The order of the low levels of He₄H⁷⁺ (square pyramid, R = 1.25 bohr)

Two electrons move in the continuum around fixed nuclei: H is the apex of a square pyramid with every edge R, and He(1), He(2), He(3) and He(4) go round its base, where R = 1.25. In atomic units Ĥ = h₁ + h₂ + 1/r₁₂, with h = −∇²/2 − 1/r_H − 2/r_He(1) − 2/r_He(2) − 2/r_He(3) − 2/r_He(4). Energies omit the nuclear repulsion, 4·2/1.25 + 4·4/1.25 + 2·4/1.768 ≈ 23.725. The point group is C4v, with H at (0, 0, 0.79) and He(1) at (0.88, 0, −0.10) and the others placed by symmetry. Levels are numbered 1¹A₁, 2¹A₁, … in each sector. How much of their order can be proved?

Bounds are rounded outwards (lower ones down, upper ones up). Gaps come from the printed numbers.

The states of h below −2.1 are counted by the eigenvalues above 1 of its Birman–Schwinger kernel. Expanding that in 1925 Sturmians, with a bound on the rest, shows that eigenvalue number 27 is at most 0.966, so there are only 26: 8×a₁ + 6×e + 3×b₁ + 3×b₂. Gaussian orbitals |i⟩ approximate those, and 3×e + 2×a₁ + b₂ more allow for correlation. Bounds on their residuals prove h ≥ Σ eᵢ|i⟩⟨i| − 2.1(1 − P), where P projects on all 35. These are the main ones used below, with their radius about the centre of charge, their mean inverse distance from each kind of centre (which shows where they sit) and their e:

orbital | √⟨r²⟩ | ⟨1/r_H⟩ | ⟨1/r_He(1)⟩ | e
1a₁ | 0.878 | 1.05 | 1.14 | −8.277
1e | 1.07 | 0.82 | 1.15 | −6.710
2a₁ | 1.16 | 1.46 | 0.82 | −5.436
1b₁ | 1.21 | 0.74 | 1.17 | −5.337
3a₁ | 1.5 | 0.76 | 0.78 | −4.262
1b₂ | 1.5 | 0.66 | 0.77 | −3.995
4a₁ | 1.6 | 0.81 | 0.69 | −3.818
2e | 1.6 | 0.77 | 0.69 | −3.714

Without repulsion a configuration has its bare energy, the sum of its e. A state with an electron outside P is only known to lie above −8.277 − 2.1 = −10.377, a ceiling on every bound from these orbitals. Bazley's projection restores part of the repulsion: by Cauchy–Schwarz, 1/r₁₂ is at least the operator that is (Q r₁₂ Q)⁻¹ on a set Q of configurations and 0 elsewhere, so that replacement lowers every level. Here Q holds all 1225 products, and the true Ĥ in the same space gives upper bounds (45 s). Each gap is relative to the level's distance below the one-electron ion at −8.276.

level | leading configuration (uncertified) | its bare energy | lower | upper | gap
1¹A₁ | (1a₁)² 98% | −8.277 − 8.277 = −16.554 | −15.551 | −15.508 | 0.59%
1³E | 1a₁ 1e over 99% | −8.277 − 6.710 = −14.987 | −14.267 | −14.256 | 0.18%
1¹E | 1a₁ 1e 97% | −8.277 − 6.710 = −14.987 | −13.902 | −13.829 | 1.3%
1³A₁ | 1a₁ 2a₁ over 99% | −8.277 − 5.436 = −13.713 | −12.984 | −12.955 | 0.62%
1¹B₁ | 1a₁ 1b₁ 61% | −8.277 − 5.337 = −13.614 | −12.952 | −12.935 | 0.36%
1³B₁ | 1a₁ 1b₁ over 99% | −8.277 − 5.337 = −13.614 | −12.863 | −12.829 | 0.75%
2¹A₁ | 1a₁ 2a₁ 94% | −8.277 − 5.436 = −13.713 | −12.826 | −12.750 | 1.7%
1³A₂ | (1e)² over 99% | −6.710 − 6.710 = −13.420 | −12.666 | −12.650 | 0.37%
1¹B₂ | (1e)² 96% | −6.710 − 6.710 = −13.420 | −12.651 | −12.630 | 0.48%
3¹A₁ | (1e)² 90% | −6.710 − 6.710 = −13.420 | −12.455 | −12.372 | 2.0%
2¹B₁ | (1e)² 60% | −6.710 − 6.710 = −13.420 | −12.276 | −12.115 | 4.2%
2³A₁ | 1a₁ 3a₁ 97% | −8.277 − 4.262 = −12.539 | −11.882 | −11.863 | 0.53%
4¹A₁ | 1a₁ 3a₁ 92% | −8.277 − 4.262 = −12.539 | −11.755 | −11.698 | 1.7%
1³B₂ | 1a₁ 1b₂ 98% | −8.277 − 3.995 = −12.272 | −11.610 | −11.591 | 0.57%
2¹B₂ | 1a₁ 1b₂ 95% | −8.277 − 3.995 = −12.272 | −11.536 | −11.485 | 1.6%
2¹E | 1e 2a₁ 57% | −6.710 − 5.436 = −12.146 | −11.498 | −11.481 | 0.53%
3³A₁ | 1a₁ 4a₁ 97% | −8.277 − 3.818 = −12.095 | −11.472 | −11.446 | 0.82%
2³E | 1e 2a₁ 72% | −6.710 − 5.436 = −12.146 | −11.451 | −11.426 | 0.79%
5¹A₁ | 1a₁ 4a₁ 93% | −8.277 − 3.818 = −12.095 | −11.438 | −11.396 | 1.3%
3³E | 1e 1b₁ 87% | −6.710 − 5.337 = −12.047 | −11.410 | −11.387 | 0.74%
4³E | 1a₁ 2e 81% | −8.277 − 3.714 = −11.991 | −11.346 | −11.319 | 0.89%
3¹E | 1a₁ 2e 48% | −8.277 − 3.714 = −11.991 | −11.238 | −11.176 | 2.1%

The same calculation puts every other level at −11.099 or above, so exactly 9·1 + 3·2 + 6·3 + 4·6 = 57 states lie lower, counting each level's spin and spatial degeneracy. The proved order is 1¹A₁ < 1³E < 1¹E < 1³A₁ < 1¹B₁ < 1³B₁ < 2¹A₁ < {1³A₂, 1¹B₂} < 3¹A₁ < 2¹B₁ < 2³A₁ < 4¹A₁ < 1³B₂ < {2¹B₂, 2¹E} < {3³A₁, 2³E, 5¹A₁, 3³E} < 4³E < 3¹E, with chains of overlapping enclosures in braces. Within braces, 3³A₁ lies below 5¹A₁ and 3³E; 2³E lies below 3³E. Repulsion puts 1³B₁ below 2¹A₁, although 1a₁ 1b₁ starts 0.099 above 1a₁ 2a₁.

Separate Temple–Lehmann bounds with correlated Gaussians narrow 1¹A₁ to [−15.5124420, −15.5124006], 1³E to [−14.256998, −14.256794], 1¹E to [−13.837660, −13.837336], 1¹B₁ to [−12.93794, −12.93746] and 2¹B₁ to [−12.14033, −12.13937].

Where one configuration makes up at least half of both a triplet and a singlet of the same symmetry, the best of these enclosures test Hund's rule. The means are those of the pure configuration in each spin:

configuration | levels | ⟨r₁₂⟩ | ⟨1/r₁₂⟩ | singlet − triplet | lower level
1a₁ 1e | 1³E, 1¹E | 1.51, 1.05 | 0.744, 1.24 | [0.419134, 0.419662] | triplet
1a₁ 2a₁ | 1³A₁, 2¹A₁ | 1.48, 1.24 | 0.771, 1.03 | [0.129, 0.234] | triplet
1a₁ 1b₁ | 1³B₁, 1¹B₁ | 1.42, 1.35 | 0.796, 1.03 | [−0.10894, −0.07446] | singlet
1a₁ 3a₁ | 2³A₁, 4¹A₁ | 1.66, 1.59 | 0.705, 0.903 | [0.108, 0.184] | triplet
1a₁ 1b₂ | 1³B₂, 2¹B₂ | 1.65, 1.62 | 0.704, 0.804 | [0.055, 0.125] | triplet
1a₁ 4a₁ | 3³A₁, 5¹A₁ | 1.74, 1.72 | 0.660, 0.731 | [0.008, 0.076] | triplet
1e 2a₁ | 2³E, 2¹E | 1.51, 1.47 | 0.754, 0.844 | [−0.072, −0.030] | singlet